Bounds on the magnetization curve of the spin-1 Heisenberg antiferromagnet on the trellis lattice, J = (1, 1/2, 1/2)

Spins 1 sit on the infinite trellis lattice (3³.4²). Its 2D cell has two sites (A1, A2), and A1(1,0) is A1 shifted by (1,0) cells. Each cell's five bonds form three symmetry classes:
class 1, J₁ = 1: A1–A1(1,0), A2–A2(1,0) (making chains)
class 2, J₂ = 1/2: A1–A2, A1–A2(1,0) (making chains)
class 3, J₃ = 1/2: A1–A2(0,1) (making dimers)
H = Σ J Sᵢ·Sⱼ − h Σ Sᶻᵢ counts each bond once, with ħ = 1. Bound the ground-state energy per site e at every h ≥ 0, and the field h* at which all spins become polarized.

Decimal bounds and ranges are rounded outwards (lower ends down, upper ends up), the cone's coefficient of sin²θ up and its highest h down. Gaps and the trial energy's size come from the rounded bounds.

Let c₁, c₂, c₃ be the mean of ⟨S·S⟩ over each class, and m that of ⟨Sᶻ⟩. Then e = c₁ + (1/2)c₂ + (1/4)c₃ − hm. A piece with total spin T has Tᶻ ≤ T, so any rising line under its levels, plotted against T, is an operator inequality in Tᶻ. Averaged over the piece's symmetry copies, it holds for these means in any state. S₁, S₂, … are a piece's spins as listed, and a sum of spins shares its letter with its quantum number.

The bond A1–A1(1,0) has levels −2, −1, 1 at T = 0, 1, 2, so c₁ ≥ max[−2, 2m − 2, 4m − 3].
The bond A1–A2 likewise gives c₂ ≥ max[−2, 2m − 2, 4m − 3].
The bond A1–A2(0,1) likewise gives c₃ ≥ max[−2, 2m − 2, 4m − 3].
(a) On the triangle {A1, A2, A2(1,0)}, T = S₁+S₂+S₃ gives S₁·S₂ + S₁·S₃ + S₂·S₃ = (1/2)T(T+1) − 3. Its lowest level for each T is −3, −2, 0, 3 at T = 0, 1, 2, 3, and Tᶻ averages to 3m. So
  c₁ + 2c₂ ≥ max[−3, 3m − 3, 6m − 4, 9m − 6].
(b) On the three-arm star {A1, A1(1,0), A1(−1,0), A2(0,1)}, K = S₂+S₃+S₄ and T = S₁+K give S₁·K = (1/2)T(T+1) − (1/2)K(K+1) − 1. Its lowest level for each T is −2, −3, −4, −1, 3 at T = 0, 1, 2, 3, 4, and Tᶻ averages to 4m. So
  2c₁ + c₃ ≥ max[−4, 12m − 10, 16m − 13].
(c) On the square {A1, A2(1,1), A1(1,0), A2(0,1)} (opposite corners first), K = S₁+S₂, L = S₃+S₄ and T = K+L give K·L = (1/2)T(T+1) − (1/2)L(L+1) − (1/2)K(K+1). Its lowest level for each T is −6, −5, −3, 0, 4 at T = 0, 1, 2, 3, 4, and Tᶻ averages to 4m. So
  2c₁ + 2c₃ ≥ max[−6, 4m − 6, 8m − 7, 12m − 9, 16m − 12].
(d) On the 5-site piece {A1, A1(1,0), A1(−1,0), A2, A2(1,0)}, K = S₄+S₅, L = S₂+S₃+K and T = S₁+L give S₁·L + S₄·S₅ = (1/2)T(T+1) − (1/2)L(L+1) + (1/2)K(K+1) − 3. Its lowest level for each T is −4, −5, −5, −4, 0, 5 at T = 0, 1, 2, 3, 4, 5, and Tᶻ averages to 5m. So
  3c₁ + 2c₂ ≥ max[−5, 5m − 7, 20m − 16, 25m − 20].

Minimizing e under these, with c₁ ≤ 1, c₂ ≤ 1, c₃ ≤ 1 and |m| ≤ 1, gives a broken line:
h | optimal c₁, c₂, c₃ | optimal m | e ≥
0 to 1/2 | −1, −1, −2 | 0 | −2
1/2 to 1 | −11/8, −7/16, −9/8 | 1/4 | −15/8 − (1/4)h
1 to 11/4 | −10/7, −5/14, −13/14 | 2/7 | −103/56 − (2/7)h
11/4 to 7/2 | −4/3, −1/3, −5/6 | 1/3 | −41/24 − (1/3)h
7/2 to 5 | −1, 0, −1/2 | 1/2 | −9/8 − (1/2)h
5 to 23/4 | −1/3, 1/6, −1/6 | 2/3 | −7/24 − (2/3)h
23/4 to 25/4 | 0, 3/8, 0 | 3/4 | 3/16 − (3/4)h
above 25/4 | 1, 1, 1 | 1 | 7/4 − h
As e is concave in h, and its slope is at least −1, only the corners need proof, each by a positive combination of the inequalities. For example:
  h = 0: e = (1/8)(c₁ + 2c₂) + (1/4)(2c₁ + c₃) + (1/8)(3c₁ + 2c₂) ≥ −3/8 − 1 − 5/8 = −2
  h = 7/2: e = (1/2)(c₁ − 2m) + (1/4)(c₁ + 2c₂ − 6m) + (1/4)(c₁ + c₃ − 4m) ≥ −1 − 1 − 7/8 = −23/8
  h = 25/4: e = (3/4)(c₁ − 4m) + (1/4)(c₃ − 4m) + (1/4)(c₁ + 2c₂ − 9m) ≥ −9/4 − 3/4 − 3/2 = −9/2

Trial states give upper bounds. In the cone state the spins have azimuth 0° at A1, 90° at A2, advancing by 165° and 90° per cell along the axes, and one polar angle θ. So e ≤ −1.2806 sin²θ + (7/4) cos²θ − h cos θ, which is least at cos θ ≈ 0.1650 h, up to 1.
State 1 has all spins up: c₁ = 1, c₂ = 1, c₃ = 1 and m = 1, so e ≤ 7/4 − h.

The pieces are added one at a time below. Gaps are relative to 1.280, the size of the trial energy at h = 0. The last column is what the inequalities allow once e is at most the trial energy, before that is rounded.
h | e ≥ from bonds | with (a) | with (b) | with (c) | with (d) | e ≤ | gap | m over its saturated value
0 | −3.500 | −2.750 | −2.250 | −2.250 | −2.000 | −1.280 (cone) | 56% | ≤ 0.46
1 | −3.500 | −2.750 | −2.250 | −2.250 | −2.125 | −1.363 (cone) | 60% | ≤ 0.57
2 | −3.500 | −2.750 | −2.500 | −2.438 | −2.411 | −1.610 (cone) | 63% | ≤ 0.68
3 | −3.500 | −2.834 | −2.834 | −2.709 | −2.709 | −2.023 (cone) | 54% | ≤ 0.77
4 | −3.750 | −3.250 | −3.250 | −3.125 | −3.125 | −2.600 (cone) | 41% | 0.17 to 0.85
5 | −4.250 | −3.750 | −3.750 | −3.625 | −3.625 | −3.342 (cone) | 22% | 0.31 to 0.93
6 | −4.750 | −4.334 | −4.334 | −4.313 | −4.313 | −4.250 (cone) | 4.9% | 0.62 to 1.00

Above h = 25/4 the lower bound equals the polarized state's energy, so h* ≤ 25/4. The cone is lower than that state up to h = 6.061. So 6.061 ≤ h* ≤ 6.250.